Cutting a 15-site piece of the square lattice into fragments: lower bounds in the attractive Hubbard model

The sites, with one orbital each, lie on a square grid:

 1   2   3   4   5
 6   7   8   9  10
11  12  13  14  15

The 22 nearest-neighbour bonds are 1–2–3–4–5, 6–7–8–9–10, 11–12–13–14–15, 1–6, 2–7, 3–8, 4–9, 5–10, 6–11, 7–12, 8–13, 9–14 and 10–15. The Hamiltonian is H = −t Σ hᵢⱼ + U Σ nᵢ↑nᵢ↓, where hᵢⱼ = Σσ (c†ᵢσ cⱼσ + h.c.) hops along a bond. Here t = 1 and U = −2, so energies are in units of t.

We bound E₀, the lowest energy of this finite lattice model with 14 electrons, using interacting pieces of at most six sites.

Bounds are rounded outwards (lower ones down, upper ones up). Gaps and percentages come from the printed numbers.

From above, the best determinant found gives −27.777 and a matrix-product state of bond dimension 200 gives E₀ ≤ −28.453, with a hopping energy of −19.7. For a lower bound, put xᵢ = nᵢ − 1 and qᵢ = xᵢ²/2. Since Σxᵢ = −1, the on-site terms equal −2Σqᵢ + 1, and any multiple μ(Σxᵢ + 1) can be subtracted. If H is cut into pieces, E₀ is at least the sum of their lowest eigenvalues, each taken over all electron numbers N and spins S (Anderson's bound).

Start with the squares. Each term is shared equally among those of the eight pieces that contain it. Here μ = 0, which leaves a constant of 1. Like pieces share a row.

piece | how many | N, S | energy ≥
−(h₁₂ + h₁₆) − (1/2)(h₂₇ + h₆₇) − 2q₁ − (q₂ + q₆) − (1/2)q₇ | 4 | 4, 0 | −4.650
−h₂₃ − (1/2)(h₂₇ + h₃₈ + h₇₈) − (q₂ + q₃) − (1/2)(q₇ + q₈) | 4 | 4, 0 | −3.861

So E₀ ≥ 1 − 4×4.650 − 4×3.861 = −33.044. The pieces' ground states disagree: ⟨h₂₇⟩ is 0.07 in {2, 3, 7, 8} but 0.66 in {1, 2, 6, 7} (the symmetry-averaged trial state has 0.71), and ⟨q₇⟩ is 0.331 in {2, 3, 7, 8} but 0.429 in {6, 7, 11, 12} (the trial state has 0.322). Moving a little of a term to the piece where it contributes the higher energy raises the sum.

The next table tunes the shares, then adds a free-electron piece that spans the whole graph (its minimum is −Σ|one-electron levels|), and then lets overlapping pieces trade terms Sᵢ·Sⱼ, xᵢxⱼ and longer hops that cancel in the sum. Each entry has its own tuned μ.

pieces | how many | sites in each | equal | tuned | free piece | trades | gap/hopping energy | seconds
bonds | 22 | 2 | −49.56 | −49.27 | −33.51 | −33.51 | 26% | 1.1
stars (a site and its neighbours) | 15 | 3–5 | −34.88 | −32.84 | −31.42 | −31.30 | 14% | 4.4
connected triples | 46 | 3 | −39.66 | −38.47 | −32.23 | −32.17 | 19% | 3.0
squares | 8 | 4 | −33.00 | −32.65 | −31.55 | −31.45 | 15% | 0.6
connected sets of four | 94 | 4 | −38.85 | −31.84 | −31.30 | −30.96 | 13% | 23
fused squares (joined in pairs where they share a bond) | 10 | 6 | −32.13 | −30.69 | −30.42 | −29.71 | 6.4% | 24

For the fused squares, the three steps remove 39%, 7% and 19% of the equal shares' gap.

Here is a whole certificate on the fused squares, with the shares from the column “free piece” rounded. Here μ = −0.2, which leaves a constant of 1.2. Two pieces are left with no terms. Copies are images under the symmetries of H. A piece's slack is its mean in the symmetry-averaged trial state less its bound.

piece | copies | N, S | energy ≥ | slack
−0.45h₁₂ − 0.25h₁₆ − 0.3h₂₃ − 0.35h₂₇ − 0.1(h₃₈ + h₇₈) − 0.15h₆₇ − 0.9q₁ − 1.65q₂ − 0.3q₃ − 0.15q₆ − 0.65q₇ + 0.05q₈ + 0.1x₁ + 0.05(x₂ + x₃ + x₆) | 4 | 6, 0 | −2.926 | 0.196
−0.25(h₁₂ + h₁₁,₁₂) − 0.5(h₁₆ + h₆,₁₁) − 0.1(h₂₇ + h₇,₁₂) − 0.35h₆₇ − 1.1(q₁ + q₁₁) − 0.1(q₂ + q₁₂) − 1.7q₆ + 0.05(x₁ + x₆ + x₁₁) − 0.05x₇ | 2 | 6, 0 | −3.464 | 0.141
−0.3(h₂₃ + h₃₄) − 0.15(h₂₇ + h₄₉) − 0.35h₃₈ − 0.2(h₇₈ + h₈₉) − 0.25(q₂ + q₄) − 1.4q₃ − 0.35(q₇ + q₉) − 1.1q₈ + 0.05(x₂ + x₃ + x₄ + x₇ + x₈ + x₉) | 2 | 6, 0 | −2.899 | 0.272
−0.3(h₁₂ + h₄₅ + h₁₁,₁₂ + h₁₄,₁₅) − 0.25(h₁₆ + h₅,₁₀ + h₆,₁₁ + h₁₀,₁₅) − 0.4(h₂₃ + h₂₇ + h₃₄ + h₄₉ + h₇₈ + h₇,₁₂ + h₈₉ + h₉,₁₄ + h₁₂,₁₃ + h₁₃,₁₄) − 0.45(h₃₈ + h₈,₁₃) − 0.35(h₆₇ + h₉,₁₀) + 0.05(x₁ + x₃ + x₅ + x₆ + x₁₀ + x₁₁ + x₁₃ + x₁₅) + 0.1(x₂ + x₄ + x₈ + x₁₂ + x₁₄) + 0.15(x₇ + x₉) | 1 | free | −7.297 | 0.463

So E₀ ≥ 1.2 − 4×2.926 − 2×3.464 − 2×2.899 − 7.297 = −30.527. The slacks of all copies add up to 2.073, which is this certificate's gap up to rounding, and 38% of that lies in the piece on {1, 2, 3, 6, 7, 8} and its images. The best entry in the table of all the cuts gives −29.71 ≤ E₀ ≤ −28.453.